Two-electron density-matrix bounds for the acrolein radical anion (H₂CCHCHO⁻), (7e, 7o)

The model geometry is planar Cs, with these bond lengths in Å: C1–C2 1.40; C2–C3 1.42; C3–O 1.26; C1–H1 1.09; C1–H2 1.09; C2–H3 1.10; C3–H4 1.13. Angles: C3–C2–C1 127°, O–C3–C2 128°, H3–C2–C1 118°, H1–C1–C2 122°, H2–C1–C2 121°, H4–C3–C2 113°. Dihedrals: O–C3–C2–C1 180°, C3–C2–C1–H1 180°. H is the Coulomb Hamiltonian of 7 electrons in the 7 natural orbitals of a ²A″ CASSCF/cc-pVDZ solution, with 12 inner orbitals (11 a′, 1 a″) kept full. This finite model is defined by its integrals in double precision, and its lower bounds say nothing about the continuum.

Orbitals (Cs labels; main atomic weights):
1 (a′): σ(C1–C2, C1–H1); C2 2p 30%, C1 2s 28%, C1 2p 21%
2 (a′): σ(C1–H1); C1 2p 50%, H1 1s 36%
3 (a″): π(C1–C2); C2 2p 47%, C1 2p 41%
4 (a″): π*(C1–C2, C3–O); C1 2p 41%, C3 2p 28%
5 (a″): π*(C–C); C2 2p 38%, C3 2p 30%
6 (a′): σ*(C1–C2, C1–H1); C1 2s 35%, H1 1s 34%
7 (a′): σ*(C1–C2, C1–H1); C1 2p 42%, C2 2p 18%, C2 2s 16%

The determinant Φ with occupations |2221000⟩ and unpaired spins up lies at −190.7233 hartree. E is H's lowest doublet eigenvalue, in millihartree (mEh) from there, and −E will be called the correlation energy. How closely does each positivity condition bound E, and what does it forbid?

Energy bounds are rounded outwards (lower ones down, upper ones up). The gaps and percentages that follow come from the printed numbers, and are rounded down where marked ≥.

⟨H⟩ is linear in the one- and two-electron density matrices (the moments), so its minimum under conditions that every state obeys is a lower bound, here certified in interval arithmetic. The minimizing moments are called the optimum. With annihilators a, occupations n = a†a and their total N, ⟨B†B⟩ ≥ 0 for any linear combination B of monomials aa (D), a†a† (Q) or a†a (G). For aaa (T1) or a†aa (T2), the three-electron terms cancel in ⟨B†B + BB†⟩ ≥ 0. With S_z = S = 1/2, the sum rules are ⟨X(N↑ − 4)⟩ = ⟨X(N↓ − 3)⟩ = ⟨XS₊⟩ = 0 for X = 1 or a†a. They fix 6 ↑↑, 12 ↑↓ and 3 ↓↓ electron pairs, and 3, 12 and 6 hole pairs. The 903 distinct moments fill blocks of these sizes.
operators | A′ | A″
D, Q, ΔS_z = 0 | 25 | 24
D, Q, ΔS_z = ±1 | 9 | 12
G, ΔS_z = 0 | 50 | 48
G, ΔS_z = ±1 | 25 | 24
T1, ΔS_z = ±1/2 | 72 | 75
T1, ΔS_z = ±3/2 | 16 | 19
T2, ΔS_z = ±1/2 | 244 | 246
T2, ΔS_z = ±3/2 | 72 | 75

H couples Φ by V = 88 mEh to a function with occupations |2211100⟩ that lies Δ = 564 above it, so those two alone reach about Δ/2 − √(V² + Δ²/4) = −13. Full CI (392 ²A″ functions) gives a state Ψ with the leading weights |2221000⟩ 0.944, |2211100⟩ 0.021, |2201200⟩ 0.0078, |1121011⟩ 0.0028, |2021020⟩ 0.0027, |1211110⟩ 0.0022 and occupations 1.983, 1.979, 1.949, 1.004, 0.047, 0.022, 0.018. Ψ proves E ≤ −71.2622 and is numerically exact, so a lower bound's gap to that is its own slack. Among cheaper upper bounds, CISD (85 functions) gives −68.6, CISDT (233 functions) gives −69.92 and CISDTQ (353 functions) gives −71.241, with excitations counted by orbital occupations.

In the ladder, Pauli caps each spin orbital at one electron. An eigenvalue is the least value of a condition's mean square over B with coefficients of norm 1, and the last column has those below −10⁻⁵ of the next two conditions, at each optimum.
conditions | E ≥ | gap | gap over −E | seconds | eigenvalues
D | −3068 | 2996.7378 | 4205% | 0.5 | Q −2.5, G −8.8
D+Pauli | −1871 | 1799.7378 | 2526% | 0.4 | Q −1.0, G −4.3
DQ | −283 | 211.7378 | 297% | 0.4 | G −0.73, T1 −0.20
DG | −79.60 | 8.3378 | 12% | 0.7 | Q −0.019, T1 −0.017
DQG | −76.98 | 5.7178 | 8.0% | 0.7 | T1 −0.0037, T2 −0.0067
DQG+T1 | −72.473 | 1.2108 | 1.7% | 1.4 | T2 −0.00082
DQG+T2 | −71.4229 | 0.1607 | 0.23% | 8.6 | –
DQG+T1+T2 | −71.4228 | 0.1606 | 0.23% | 10 | –

D alone lets orbital 2 [σ(C1–H1)] hold 3.44 electrons, and Pauli closes 40% of the D gap.

The D+Pauli optimum violates Q, for example on orbitals 1 [σ(C1–C2, C1–H1)] and 2 [σ(C1–H1)]. Take B₁ = a†₂↑a†₂↓ and B₂ = a†₁↑a†₁↓.
rounded mean of | Ψ | D+Pauli
B₁†B₁ = (1−n₂↑)(1−n₂↓) = 1 − n₂↑ − n₂↓ + n₂↑n₂↓ | 0.006 | 0.473
B₂†B₂ = (1−n₁↑)(1−n₁↓) = 1 − n₁↑ − n₁↓ + n₁↑n₁↓ | 0.003 | 0.229
B₁†B₂ = a₂↓a₂↑a†₁↑a†₁↓ = a†₁↑a†₁↓a₂↓a₂↑ | 0.002 | −1.312
In the last column the cross term's size exceeds the Cauchy–Schwarz limit √(0.473×0.229) = 0.329. For B = B₁ + B₂, ⟨B†B⟩ = 0.473 + 0.229 − 2×1.312 = −1.922, against 0.013 in Ψ. In all, Q closes 88% of the D+Pauli gap. Imposing this 2×2 block alone gives E ≥ −1682, or 12% of the gain from Q. All of Q on these 2 orbitals gives E ≥ −1361, or 32% of that gain.

The DQ optimum violates G, for example on orbitals 5 [π*(C–C)] and 7 [σ*(C1–C2, C1–H1)]. For B = a†₅↑a₇↓, B†B = (1−n₅↑)n₇↓ = n₇↓ − n₅↑n₇↓ has the mean 0.007 in Ψ, but −0.027 in that optimum. In all, G closes 97% of the DQ gap. Imposing this inequality alone gains next to nothing. All of G on these 2 orbitals gains next to nothing.

The DG optimum violates Q, for example on orbitals 1 [σ(C1–C2, C1–H1)], 2 [σ(C1–H1)] and 6 [σ*(C1–C2, C1–H1)]. Take B₁ = a†₆↑a†₆↓, B₂ = a†₂↑a†₂↓ and B₃ = a†₁↑a†₁↓.
rounded mean of | Ψ | DG
B₁†B₁ = (1−n₆↑)(1−n₆↓) = 1 − n₆↑ − n₆↓ + n₆↑n₆↓ | 0.9840 | 0.9849
B₂†B₂ = (1−n₂↑)(1−n₂↓) = 1 − n₂↑ − n₂↓ + n₂↑n₂↓ | 0.0063 | 0.0064
B₃†B₃ = (1−n₁↑)(1−n₁↓) = 1 − n₁↑ − n₁↓ + n₁↑n₁↓ | 0.0031 | 0.0029
B₁†B₂ = a₆↓a₆↑a†₂↑a†₂↓ = a†₂↑a†₂↓a₆↓a₆↑ | −0.0529 | −0.0664
B₁†B₃ = a₆↓a₆↑a†₁↑a†₁↓ = a†₁↑a†₁↓a₆↓a₆↑ | −0.0401 | −0.0590
B₂†B₃ = a₂↓a₂↑a†₁↑a†₁↓ = a†₁↑a†₁↓a₂↓a₂↑ | 0.0025 | −0.0007
For B = B₁ + 5B₂ + 6B₃, the last column gives ⟨B†B⟩ = 0.9849 + 25×0.0064 + 36×0.0029 − 10×0.0664 − 12×0.0590 − 60×0.0007 = −0.1647, against 0.3929 in Ψ. In all, Q closes 31% of the DG gap. Imposing this 3×3 block alone gives E ≥ −79.50, or 3.8% of the gain from Q. All of Q on these 3 orbitals gives E ≥ −79.48, or 4.6% of that gain.

The DQG optimum violates T1, for example on orbitals 2 [σ(C1–H1)] and 6, 7 [σ*(C1–C2, C1–H1)]. For B = a₇↓a₆↓a₂↓ (braces are anticommutators), {B†, B} = n₂↓n₆↓n₇↓ + (1−n₂↓)(1−n₆↓)(1−n₇↓) = 1 − n₂↓ − n₆↓ − n₇↓ + n₂↓n₆↓ + n₂↓n₇↓ + n₆↓n₇↓ has the mean 0.0006 in Ψ, but −0.0019 in that optimum. In all, T1 closes 79% of the DQG gap. Imposing this inequality alone gives E ≥ −76.92, or 1.3% of the gain from T1. All of T1 on these 3 orbitals gives E ≥ −76.87, or 2.4% of that gain.

The DQG optimum violates T2, for example on orbitals 1 [σ(C1–C2, C1–H1)], 3 [π(C1–C2)], 4 [π*(C1–C2, C3–O)] and 5 [π*(C–C)]. Take B₁ = a†₁↓a₅↑a₄↑ and B₂ = a†₁↓a₅↑a₃↑.
rounded mean of | Ψ | DQG
{B₁†, B₁} = (1−n₁↓)n₄↑n₅↑ + n₁↓(1−n₄↑)(1−n₅↑) = n₁↓ − n₁↓n₄↑ − n₁↓n₅↑ + n₄↑n₅↑ | 0.0018 | 0.0022
{B₂†, B₂} = (1−n₁↓)n₃↑n₅↑ + n₁↓(1−n₃↑)(1−n₅↑) | 0.0010 | 0.0002
{B₁†, B₂} = [(1−n₁↓)n₅↑ − n₁↓(1−n₅↑)]a†₄↑a₃↑ = −(n₁↓ − n₅↑)a†₄↑a₃↑ | 0.0003 | 0.0019
In the last column the cross term's size exceeds the Cauchy–Schwarz limit √(0.0022×0.0002) = 0.0007. For B = B₁ − B₂, ⟨B†B + BB†⟩ = 0.0022 + 0.0002 − 2×0.0019 = −0.0014, against 0.0022 in Ψ. In all, T2 closes 97% of the DQG gap. Imposing this 2×2 block alone gains next to nothing. All of T2 on these 4 orbitals gives E ≥ −76.93, or 0.9% of the gain from T2.

T2 closes 87% of the DQG+T1 gap. Its eigenvalue −0.00082 at that optimum belongs to B = 0.25 n₇↓a₁↓ + 0.25 n₇↑a₁↓ − 0.25 a†₇↓a₆↓a₂↓ + 0.20 n₆↑a₁↓ + 0.18 a†₅↑a₆↓a₄↑ + …

The optima's moments, here and above, are uncertified. In this selection, n with no arrow counts both spins, and S is an orbital's spin.
rounded mean of | Ψ | DQG+T1+T2 | DQG+T1 | DQG | DQ
n₁ | 1.983 | 1.982 | 1.982 | 1.980 | 1.851
n₂ | 1.979 | 1.978 | 1.977 | 1.977 | 1.803
n₃ | 1.949 | 1.949 | 1.948 | 1.943 | 1.769
n₄ | 1.004 | 1.004 | 1.004 | 1.005 | 1.000
n₅ | 0.047 | 0.047 | 0.048 | 0.052 | 0.232
n₆ | 0.022 | 0.022 | 0.023 | 0.024 | 0.189
n₇ | 0.018 | 0.018 | 0.018 | 0.020 | 0.156
a†₅↑a†₅↓a₃↓a₃↑ | −0.087 | −0.088 | −0.088 | −0.091 | −0.197
a†₆↑a†₆↓a₂↓a₂↑ | −0.053 | −0.053 | −0.054 | −0.060 | −0.070
a†₇↑a†₇↓a₂↓a₂↑ | −0.044 | −0.044 | −0.045 | −0.052 | −0.133
S₄·S₅ | −0.011 | −0.011 | −0.011 | −0.012 | −0.006
S₃·S₄ | −0.010 | −0.010 | −0.010 | −0.011 | 0.011

So −71.4228 ≤ E ≤ −71.2622. CISD provably holds at least 68.6/76.98 ≥ 89.1% of the correlation energy by DQG, and 68.6/71.4228 ≥ 96.0% by DQG+T1+T2.